Densest packings on the stuffed honeycomb lattice that avoid given separations

The infinite stuffed honeycomb lattice consists of the integer points (x, y), of type A where x − y is divisible by 3 and B elsewhere, with metric R² = x² + xy + y². Each site has an occupation n = 0 or 1. Pairs fall into symmetry classes, and no two particles may form a pair of an excluded class.

class | R² | example | pairs per site
1 | 1 | (0,0) to (1,0), A–B | 2
1′ | 1 | (1,0) to (0,1), B–B | 1
2 | 3 | (2,0) to (0,1), B–B | 2
2′ | 3 | (0,0) to (1,1), A–A | 1

Bound the greatest density θ of this hard-core gas, over all configurations, when the excluded classes are {1}, {1, 1′}, {1, 1′, 2} or {1, 1′, 2, 2′}.

An inequality that holds in every state of a small cluster can be averaged over all the cluster's symmetry images. That makes it a linear constraint on θ = ⟨n⟩ in any configuration, periodic or not. Below, a, b, c, … are the values on a cluster's sites, in order, and brackets give the classes of their pairs. In terms of the densities on each type of site, θ = (θ_A + 2θ_B)/3.

Excluding {1}.
On the pair a (0,0), b (1,0) [types AB; excluded], ⟨(1−a)(1−b)⟩ = 1 − θ_A − θ_B ≥ 0. Hence θ ≤ 2/3.
With vacancies on type A and particles on type B, θ = 2/3 is attained.

Excluding {1, 1′}.
On (1,0), (0,1) [types BB; excluded], ⟨(1−a)(1−b)⟩ = 1 − 2θ_B ≥ 0. With the constraints so far, θ ≤ 1/2.
On the equilateral triangle a (0,0), b (1,0), c (0,1) [types ABB; all pairs excluded], only one particle fits, so 1 − θ_A − 2θ_B ≥ 0. With the constraints so far, θ ≤ 1/3.
With particles only where x − y ≡ 2 mod 3 (3-site cell), θ = 1/3 is attained.

Excluding {1, 1′, 2}. The bound θ ≤ 1/3 still holds.
With particles on type A and vacancies on type B, θ = 1/3 is attained.

Excluding {1, 1′, 2, 2′}.
On the centred triangle a (2,−1), b (0,0), c (1,0), d (1,1) [types AABA; all pairs excluded], only one particle fits, so 1 − 3θ_A − θ_B ≥ 0. That gains nothing yet.
On the centred triangle a (1,−1), b (1,0), c (2,0), d (0,1) [types BBBB; all pairs excluded], only one particle fits, so 1 − 4θ_B ≥ 0. With the constraints so far, θ ≤ 1/4.
With particles only at (0,0), (2,0), (0,2), with periods (2,2), (−2,4) (12-site 2×2 cell), θ = 1/4 is attained.

excluded classes | sites in the largest cluster that the bound uses | upper bound | packing's density | gap relative to that density
{1} | 2 | 2/3 | 2/3 | 0
{1, 1′} | 3 | 1/3 | 1/3 | 0
{1, 1′, 2} | 3 | 1/3 | 1/3 | 0
{1, 1′, 2, 2′} | 4 | 1/4 | 1/4 | 0